Particular solutions in a notched hexagon

The vertices are A(0, 0), B(6, 4), C(7, 0), D(8, 4), E(4, 7) and F(1, 5), anticlockwise. Enclose the lowest eigenvalues of the continuum −∇² with hard walls.

Bounds are rounded outwards (lower ones down, upper ones up), and the relative error ε is rounded up.

In polar coordinates about a corner, with θ = 0 on the next side and continuous across the polygon, write [ν] = J_ν(1.04r) sin νθ. If ν is a multiple of 180°/angle, this vanishes on both adjacent sides. The sum u of the terms below solves −∇²u = 1.04²u exactly, and is fitted to be small on the walls. Every fit starts from an accurate finite-element estimate of the level.

corner | angle | terms | r, θ at (3.5, 4.5) | value there
A | 45° | −0.45[4] | 5.701, 18.4° | −0.158
B | 289.65° | 0.22[0.621] − 0.26[1.243] + 1.07[1.864] − 1.66[2.486] − 0.7[3.107] + 1.08[3.729] + 2.21[4.350] | 2.550, 244.7° | 1.049
C | 28.07° | 1.12[6.412] | 5.701, 51.9° | −0.095
D | 112.83° | −0.31[1.595] − 0.59[3.191] | 4.528, 30.5° | −0.237
E | 109.44° | −0.39[1.645] − 1.63[3.289] | 2.550, 45.0° | −0.355
F | 135° | 1.48[4/3] − 0.48[8/3] + 0.65[4] | 2.550, 90.0° | 0.792

side | u at its midpoint, corner by corner | proved bound on its size along the side
AB | 0.051 + 0.107 − 0.238 + 0.074 = −0.006 | 0.029
BC | 0.057 + 0.016 + 0.499 − 0.563 = 0.009 | 0.038
CD | −0.053 − 0.082 + 0.221 − 0.097 = −0.011 | 0.056
DE | 0.052 − 0.264 + 0.079 + 0.094 = −0.039 | 0.063
EF | −0.069 + 0.324 − 0.214 − 0.028 = 0.013 | 0.060
FA | 0.138 + 0.049 + 0.064 − 0.263 = −0.012 | 0.042

On the disc of radius 1.8 about (3.5, 4.5), the angular mean of u is 0.996 J₀(1.04r), whose square integrates to 0.996²π×1.8²(J₀² + J₁²), with J₀ = 0.298 and J₁ = 0.582 at the rim. So ‖u‖ ≥ 2.07. Then ε = (wall maximum)√area/‖u‖ ≤ 0.063√26.5/2.07 ≤ 0.16, and Moler–Payne puts a level between 1.04²/(1 ± ε), in [0.93, 1.29]. It is λ₁, since finite elements prove λ₂ ≥ 1.97. Longer sums, with the wavenumber refitted, give:

terms | relative error ε | lower | upper | time
24 | 0.030 | 1.057 | 1.123 | 0.5 s
32 | 0.0043 | 1.0840 | 1.0935 | 0.6 s
40 | 0.00053 | 1.0881 | 1.0894 | 0.7 s
48 | 0.00028 | 1.08843 | 1.08905 | 0.8 s

With one corner left out and all 40 terms placed at the others, ε is 0.60 without B (ν = 0.621), 0.038 without F (ν = 4/3), 0.011 without E (ν = 1.645), 0.00063 without D (ν = 1.595), 0.00058 without A (ν = 4) and 0.00055 without C (ν = 6.412).

Higher levels are enclosed in the same way, and numbered by finite-element bounds on their neighbours.

level | the one before ≤ | the next ≥ | ε, 48 terms | enclosure
2 | 1.09 | 3.05 | 0.00061 | 1.9958 to 1.9984
3 | 2.00 | 3.51 | 0.0014 | 3.1127 to 3.1215
4 | 3.12 | 4.09 | 0.00036 | 3.5775 to 3.5802